A bulk donor with Rashba coupling, in a Zeeman field

In effective atomic units, H = ½p² + 0.2(σ_xp_y − σ_yp_x) − 0.05σ_z − 1/r, with Pauli matrices σ. Enclose E, the lowest level with J_z = L_z + σ_z/2 = 1/2 and odd parity in z, in the 3D continuum.

Bounds, including intermediate ones, are rounded outwards (lower ones down, upper ones up), and each ε up to which W ≥ 0 is proved is rounded down. Gaps and percentages come from the printed numbers.

Without the attraction, H₀ has the lowest band ½p² − √((0.2p_y)² + (0.2p_x)² + 0.05²). At its minimum the spin lies along the field, and the energy is E₀ = −0.05.

Absorbing the coupling into a matrix gauge field costs at most (0.04 + 0.04)/2, so the diamagnetic inequality in z > 0 gives E ≥ −0.125 − 0.04 − 0.05 = −0.215. Giving 0.36p² to the attraction puts its lowest level in this sector, n = 2, at −0.125/0.72. Then the band of H₀ − 0.36p² starts at −0.2²/0.56 − 0.28·0.05²/0.08 ≥ −0.0802. Together, E ≥ −0.2539. From above, the trial function r e^(−λr) with nℓ, m, spin = 2p, 0, ↑ has ⟨H⟩ = 0.5λ² − 0.5λ − 0.05, and λ = 0.5 gives E ≤ −0.175.

To prove E ≥ ε, show that H − ε has no negative eigenvalue. For a share t of the kinetic energy, write H − ε = [t(p² + λ²)/2 − 1/r] + W. The bracket is diagonal in the Sturmians, which are Coulomb functions with the common exponent λ and ⟨1/r⟩ = 1. Its entries are tλn − 1, with n = radial nodes + ℓ + 1, so only the first few are negative. If W ≥ 0, then W ≥ WP(PWP)⁻¹PW for any projector P (Aronszajn), and with P on a few Sturmians that leaves a finite matrix. For one function φ, with w = ⟨s, Wφ⟩ on each Sturmian s, the determinant changes sign, so that one negative eigenvalue is lifted, if ⟨φ, Wφ⟩ + Σw²/(tλn − 1) < 0. Sturmians left out of a table have w = 0.

Take t = 0.72, λ = 0.6 and ε = −0.212. Then the band of H₀ − 0.36p² starts at −0.2²/0.56 − 0.28·0.05²/0.08 ≥ −0.08018. That is at least ε + tλ²/2 = −0.0824, so W ≥ 0. For the single Sturmian φ with nℓ, m, spin = 2p, 0, ↑,
  Wφ = [0.336/r + 0.032 + 0.2(σ_xp_y − σ_yp_x) − 0.05σ_z]φ.
The table has each operator's element between s and φ at λ = 1. By scaling, w is their sum with the weights 0.032/0.6 ≈ 0.053333, 0.2 and −0.05/0.6 ≈ −0.083333, plus 0.336 for s = φ.
s (nℓ, m, spin) | overlap | σ_xp_y − σ_yp_x | σ_z | w | tλn − 1 | w²/(tλn − 1)
2p, 0, ↑ | 2 | 0 | 2 | 0.2760 | −0.136 | −0.5601
3p, 0, ↑ | −1 | 0 | −1 | 0.03000 | 0.296 | 0.003041
3d, 1, ↓ | 0 | −√2 | 0 | −0.2828 | 0.296 | 0.2702
The last column and ⟨φ, Wφ⟩ = 0.2760 add up to −0.011 < 0. That lifts the bracket's only negative entry, so E ≥ −0.212.

A mixture φ = Σ c·s does better, at t = 0.67, λ = 0.6 and ε = −0.195. Then the band of H₀ − 0.335p² starts at −0.2²/0.66 − 0.33·0.05²/0.08 ≥ −0.07092. That covers ε + tλ²/2 = −0.0744. With ⟨X⟩ for ⟨s, Xφ⟩ at λ = 0.6,
  w = ⟨s, Wφ⟩ = 0.198·n·c + 0.015⟨1⟩ + 0.2⟨σ_xp_y − σ_yp_x⟩ − 0.05⟨σ_z⟩.
s (nℓ, m, spin) | c | ⟨1⟩ | ⟨σ_xp_y − σ_yp_x⟩ | ⟨σ_z⟩ | w | tλn − 1 | w²/(tλn − 1)
2p, 0, ↑ | 20 | 70.00 | −7.071 | 70.00 | 4.056 | −0.196 | −83.93
3p, 0, ↑ | −2 | −43.33 | 0 | −43.33 | 0.3286 | 0.206 | 0.52
3d, 1, ↓ | 5 | 25.00 | −29.63 | −25.00 | −1.331 | 0.206 | 8.600
4p, 0, ↑ | 0 | 5.270 | 2.236 | 5.270 | 0.2628 | 0.608 | 0.11
4d, 1, ↓ | 0 | −10.2062 | 3.46410 | 10.2062 | 0.02942 | 0.608 | 0.0014
4f, 0, ↑ | 1 | 6.667 | −6.708 | 6.667 | −0.7829 | 0.608 | 1.008
5d, 1, ↓ | 0 | 0 | 0.2928 | 0 | 0.05856 | 1.01 | 0.0034
5f, 0, ↑ | 0 | −2.357 | 0 | −2.357 | 0.08250 | 1.01 | 0.0067
5g, 1, ↓ | 0 | 0 | −2.390 | 0 | −0.4780 | 1.01 | 0.23
Here Σ cw = 73.02 and the last column sums to −73.45. Their total is negative, so E ≥ −0.195.

Now P takes all Sturmians with n ≤ N. The upper bound is Rayleigh–Ritz's in the same shells, with its own λ, and both are checked in interval arithmetic.
N | functions | λ | t | lower | upper | gap/binding | seconds, given λ
2 | 1 | 0.65 | 0.66 | −0.212 | −0.175 | 0.26 | 0.009
3 | 3 | 0.6 | 0.68 | −0.19502 | −0.1933 | 0.012 | 0.009
4 | 6 | 0.6 | 0.679 | −0.194567 | −0.19439 | 0.0012 | 0.01
6 | 15 | 0.6 | 0.678 | −0.19450862 | −0.19450820 | 2.9e-6 | 0.01
8 | 28 | 0.6 | 0.67 | −0.19450849974 | −0.19450849897 | 5.3e-9 | 0.01
The binding energy obeys 0.14450849897 ≤ E₀ − E ≤ 0.14450849974, and relative gaps use its lower end. The earlier lower bounds fall short of the best upper one by 14% (diamagnetic inequality), 41% (shared kinetic energy), 12% (one-function projection) and 0.34% (mixture).

Perturbation theory from −1/8 adds −0.05 at first order, and −0.04 (ℓ = 2) at second order. Its total, −0.2150, is below the best lower bound by 14% of the binding energy.

At N = 4 and λ = 0.6, a small t leaves more Sturmians with tλn < 1, and a large t makes W ≥ 0 fail sooner:
t | 1/(tλ) | W ≥ 0 is proved up to ε = | lower
0.07 | 23.8 | −0.0626 | none found
0.2 | 8.33 | −0.0860 | none found
0.4 | 4.17 | −0.1241 | −0.1957
0.679 | 2.45 | −0.19456 | −0.194567
0.83 | 2.01 | −0.2724 | −0.2724

The best Ritz function's moments (uncertified), with the first trial's in brackets, are ⟨1/r⟩ ≈ 0.267 (0.250), ⟨r⟩ ≈ 4.64 (5.00), ⟨σ_xp_y − σ_yp_x⟩ ≈ −0.201 (0) and ⟨σ_z⟩ ≈ 0.821 (1.00). The weights of ℓ = 1, 2 and 3 are 0.9028, 0.0890 and 0.0078, with the rest at higher ℓ.

Varying the Zeeman field:
Zeeman field | E₀ | binding at least | at most
0 | −0.02 | 0.13925 | 0.13926
0.025 | −0.02781 | 0.14731 | 0.14732
0.05 | −0.05 | 0.14450 | 0.14451
0.1 | −0.1 | 0.13827 | 0.13828
0.2 | −0.2 | 0.13299 | 0.13300
So the binding energy isn't monotonic in it.

The sector's lowest level of H + gσ_z is concave in g, and its slope is the mean ⟨σ_z⟩. So the chords between lower bounds at ±g and E ≤ −0.19450849897 enclose that mean.
g | lower at g | lower at −g | mean ≥ | ≤
0.01 | −0.18645752596 | −0.20286134216 | 0.805 | 0.836
0.002 | −0.19287192538 | −0.19615708989 | 0.8182 | 0.8243
0.0002 | −0.19434429254 | −0.19467282708 | 0.82103 | 0.82165